Is there a gap in a qubit chain with the move 101 ↔ 110?

Each site of an infinite chain has the states |0⟩, |1⟩, and H = Σhᵢ, where hᵢ acts on 3 consecutive sites as P₁ + P₂, with orthogonal projectors on
P₁: 2|101⟩ − |110⟩
P₂: the span of |001⟩, |010⟩, |111⟩
Bound Δ, the infimum of the positive spectrum over all finite defects and domain walls between zero-energy states.

All bounds are rounded outwards (lower ones down, upper ones up). The percentage width comes from the printed bounds, as does the percentage after “at least”, which is rounded down.

The moves conserve the count N(1). Up to period 3, the repeating pattern on which no term acts is 0.

Upper bounds. H maps a finite defect in such patterns only to other shapes and positions of it, and any positive level among these is at least Δ. A search of hundreds of defects for low levels gave these examples:
- …000 10011 000… and …000 100101 000… form a closed class, which stays in place. On it 5H = [[16,−2], [−2,29]]. Here the lowest level is (45 − √185)/10 ≤ 3.140.
- …000 1 000… cannot move. On it H = 2.
- …000 11 000… and …000 101 000… form a closed class, which stays in place. On it 5H = [[6,−2], [−2,19]]. Here the lowest level is (25 − √185)/10 ≤ 1.13986.

On 4 sites, h₁+h₂ splits the strings on which it acts into connected classes:
0001 (and 4 more with this spectrum): 1
0010 (and 1 more with this spectrum): 2
0101 0110 (and 1 more with this spectrum): [[9,−2], [−2,1]]/5, characteristic polynomial 5x² − 10x + 1, eigenvalues (5 − 2√5)/5, (5 + 2√5)/5
1011 1101 1110: [[4,−2,0], [−2,5,−2], [0,−2,6]]/5, eigenvalues 2/5, 1, 8/5

On 5 sites, h₁+h₂+h₃ has these classes:
00001 (and 4 more with this spectrum): 1
00010 (and 5 more with this spectrum): 2
00101 00110: [[14,−2], [−2,6]]/5, characteristic polynomial 5x² − 20x + 16, eigenvalues (10 − 2√5)/5, (10 + 2√5)/5
01010 01100: [[14,−2], [−2,1]]/5, characteristic polynomial 5x² − 15x + 2, eigenvalues (15 − √185)/10, (15 + √185)/10
01011 01101 01110: [[9,−2,0], [−2,5,−2], [0,−2,6]]/5, eigenvalues 3/5, 7/5, 2
10100 11000: [[9,−2], [−2,1]]/5, characteristic polynomial 5x² − 10x + 1, eigenvalues (5 − 2√5)/5, (5 + 2√5)/5
10101 10110 11001 11010 11100: [[13,−2,−2,0,0], [−2,5,0,−2,0], [−2,0,6,0,0], [0,−2,0,10,−2], [0,0,0,−2,6]]/5, characteristic polynomial 625x⁵ − 5000x⁴ + 15025x³ − 21150x² + 14024x − 3520, eigenvalues 0.725, 1.07, 1.15, 2.25, …
10111 11011 11101 11110: [[9,−2,0,0], [−2,5,−2,0], [0,−2,10,−2], [0,0,−2,11]]/5, characteristic polynomial (x − 2)(25x³ − 125x² + 187x − 79), eigenvalues 0.716, 1.72, 2, 2.56
11111: 3

A short certificate, checked exactly, is M = 0.1{h₁,h₂} + 0.4{h₂,h₃} + 0.5{h₃,h₄} + 0.2{h₁,h₃} + 0.8{h₂,h₄} + {h₁,h₄} + ΣᵢΣ_P aᵢ(P) Pᵢ ≥ 0, where h = ΣP:
projector | a₁, a₂, a₃, a₄ | 1 − Σa
P₁ | 0.4, 0.5, 0.4, −1.23 | 0.93
P₂ | 0.02, 0.03, 0.01, 0.01 | 0.93
The anticommutators have total weight 1 at each distance up to 3, as in H², and farther terms commute and have products ≥ 0. So the translates of M add up to at most H² − 0.93H, and Δ ≥ 0.93.

Lower bounds. Let εₘ be the least nonzero level of m consecutive terms with open ends. Terms more than 2 apart commute, so their products are ≥ 0, and ‖h‖ ≤ 1. Squaring the block and adding its translates, as Knabe did, then gives Δ ≥ (mεₘ − 2²)/(m − 2), which no length below makes positive. More flexibly, a semidefinite program makes Σᵢⱼhᵢhⱼ/(m − |i − j|) − γΣhᵢ/m + Y⊗1 − 1⊗Y ≥ 0 on the block, where Y acts on the excited states of m − 1 terms, within each class of strings that they connect. Over all translates Y cancels and only distant products are missing, so H² ≥ γH and Δ ≥ γ.
m | largest matrix | εₘ ≥ | in the class of | unknowns in Y | γ | seconds
3 | 5 | 0.1055 | 10100 | 19 | 0.564 | 0.08
4 | 9 | 0.1055 | 101000 | 52 | 1.13985 | 0.2
5 | 14 | 0.1055 | 1010000 | – | not run | 0.04
6 | 28 | 0.1055 | 10100000 | – | not run | 0.05
7 | 48 | 0.1055 | 101000000 | – | not run | 0.07
8 | 90 | 0.1055 | 1010000000 | – | not run | 0.1
9 | 165 | 0.1055 | 10100000000 | – | not run | 0.3

What mattered at m = 4. Each version of that inequality is limited by a worst block state (uncertified), whose products at distance 0, 1, … add up to about the best γ, in units of its energy. With Y = 0 it has 50, 50, ≈0, ≈0% of its energy on successive terms, whereas Y forces equal shares.
version | % of its energy in the leading parts of h | products by distance | γ
Y = 0 | P₁: 50, P₂: 50 | 1.000, −1.193, ≈0, ≈0 | none
no products beyond distance 2 | P₁: 74, P₂: 26 | 1.000, −0.252, −0.180 | 0.567
full | P₂: 92, P₁: 8 | 1.000, −0.106, 0.207, 0.039 | 1.13985

So 1.13985 ≤ Δ ≤ 1.13986, a width of under 0.001% of the upper bound. The level ε₉ ≤ 0.1056, with 50, 50, ≈0, ≈0, ≈0, ≈0, ≈0, ≈0, ≈0% of its energy on successive terms, lies at least 90% below Δ: the ends put it inside the bulk gap.